A particle in a polyiamond of 21 triangles

·· ·· ▲A ·· ·· ··
▼B ▲C ▼D ▲E ▼F ··
▲G ▼H ▲I ▼J ▲K ··
▼L ▲M ▼N ▲O ▼P ▲Q
▲R ▼S ▲T ▼U ·· ··

These equilateral triangles of side 1 are joined along their common edges. Bound the lowest eigenvalue λ₁ of the continuum −∇² with hard walls. How much must be known about the higher levels?

Bounds are rounded outwards (lower ones down, upper ones up), and the tabulated levels μ are rounded down and Ritz values up. Gaps come from the printed bounds.

The area is 21√3/4, so Faber–Krahn gives λ₁ ≥ 1.998. Along the three lattice directions, chord lengths ℓ are at most (4, 4, 3) in E, I, J and N; (4, 3, 3) in C, D, H, K, M, O and P; (3, 3, 3) in G and L. Each chord costs at least π²/ℓ², |∇ψ|² is 2/3 of the three squared derivatives' sum, and no triangle, listed or not, has a smaller Σ1/ℓ² than the first, so λ₁ ≥ (2π²/3)(1/16 + 1/16 + 1/9) ≥ 1.553.

Crouzeix–Raviart functions are linear on each triangle and match only at edge midpoints. Their lowest level μ obeys μu = 16u − 4s, where s sums u over the other edges of an edge's two triangles. By Collatz–Wielandt, the largest s/u for any positive u on the 24 inner edges bounds μ from below:

edge | u | s | s/u ≤
AD | 33 | 56 + 57 = 113 | 3.425
BC | 36 | 56 + 68 = 124 | 3.445
CD | 56 | 33 + 36 + 68 + 57 = 194 | 3.465
CH | 68 | 36 + 56 + 54 + 90 = 236 | 3.471
DE | 57 | 33 + 56 + 37 + 71 = 197 | 3.457
EF | 37 | 57 + 71 = 128 | 3.460
EJ | 71 | 57 + 37 + 92 + 59 = 245 | 3.451
GH | 54 | 68 + 29 + 90 = 187 | 3.463
GL | 29 | 54 + 46 = 100 | 3.449
HI | 90 | 68 + 54 + 92 + 99 = 313 | 3.478
IJ | 92 | 71 + 90 + 99 + 59 = 319 | 3.468
IN | 99 | 90 + 92 + 80 + 82 = 344 | 3.475
JK | 59 | 71 + 92 + 42 = 205 | 3.475
KP | 42 | 59 + 58 + 29 = 146 | 3.477
LM | 46 | 29 + 80 + 51 = 160 | 3.479
MN | 80 | 99 + 46 + 51 + 82 = 278 | 3.475
MS | 51 | 46 + 80 + 23 + 28 = 177 | 3.471
NO | 82 | 99 + 80 + 58 + 47 = 284 | 3.464
OP | 58 | 42 + 82 + 47 + 29 = 200 | 3.449
OU | 47 | 82 + 58 + 22 = 162 | 3.447
PQ | 29 | 42 + 58 = 100 | 3.449
RS | 23 | 51 + 28 = 79 | 3.435
ST | 28 | 51 + 23 + 22 = 96 | 3.429
TU | 22 | 47 + 28 = 75 | 3.410

So μ ≥ 16 − 4×80/23 = 48/23, from LM. Liu's bound 1/λ₁ ≤ 1/μ + (0.1893h)² allows for what such functions miss on triangles of side h. With h = 1 it gives λ₁ ≥ 1.941. From above, take a continuous piecewise linear ψ with these values on the lattice with h = 1/2, where dots lie on the wall:

             ·
           ·   ·
 ·   ·   ·   3   ·   ·   ·
   ·   3   7   7   3   ·
     ·   9  12   9   ·
   ·   9  15  15   9   ·
 ·   6  14  17  14   7   ·
   ·   8  14  14   9   3   ·
     ·   8  11   8   ·   ·   ·
   ·   3   5   5   ·
 ·   ·   ·   ·   ·

With Σψ² = 2663 and Σψψ′ = 6738 over neighbouring pairs, λ₁ ≤ 32(7989 − 6738)/(7989 + 6738) ≤ 2.719. On finer meshes, the same two methods give:

h | edges | μ | lower | upper | gap/upper | time
1/2 | 111 | 2.3898 | 2.339 | 2.710 | 14% | 20 ms
1/4 | 474 | 2.472 | 2.458 | 2.572 | 4.4% | 40 ms
1/8 | 1956 | 2.499 | 2.495 | 2.532 | 1.5% | 60 ms
1/16 | 7944 | 2.508 | 2.507 | 2.519 | 0.48% | 0.6 s (also bounding λ₂ to λ₅)

The finest mesh also proves λ₂ ≥ ρ = 5.17. For a normalized trial state u of energy Λ < ρ and a field σ with div σ = −Λu, let η² = ∫|σ − ∇u|². Lehmann–Goerisch gives 1/λ₁ ≤ 1/Λ + ρη²/(Λ²(ρ − Λ)).

degree | triangles | η² | lower | upper Λ | gap/upper | time
2 | 84 | 0.018 | 2.492 | 2.527 | 1.4% | 20 ms
4 | 84 | 0.0031 | 2.5091 | 2.51522 | 0.24% | 30 ms
2 | 188, graded | 0.0034 | 2.5097 | 2.5164 | 0.27% | 30 ms
4 | 292, graded | 1.7×10⁻⁵ | 2.513167 | 2.513201 | 0.0014% | 60 ms

Keep degree 4 without grading, whose lowest Ritz values are 2.5153, 5.196, 7.237 and 8.767. With n states, ρ must bound level n + 1 and exceed the n-th of these.

n | source of ρ | ρ | λ₁ ≥ | gap/2.5153
1 | two equal discs (Krahn–Szegő) | 3.99 | 2.5067 | 0.34%
1 | h = 1/2 | 4.62 | 2.5083 | 0.28%
1 | h = 1/4 | 5.01 | 2.5089 | 0.25%
1 | h = 1/16 | 5.17 | 2.5091 | 0.25%
2 | h = 1/16 | 7.21 | 2.5104 | 0.19%
4 | h = 1/16 | 11.3 | 2.5111 | 0.17%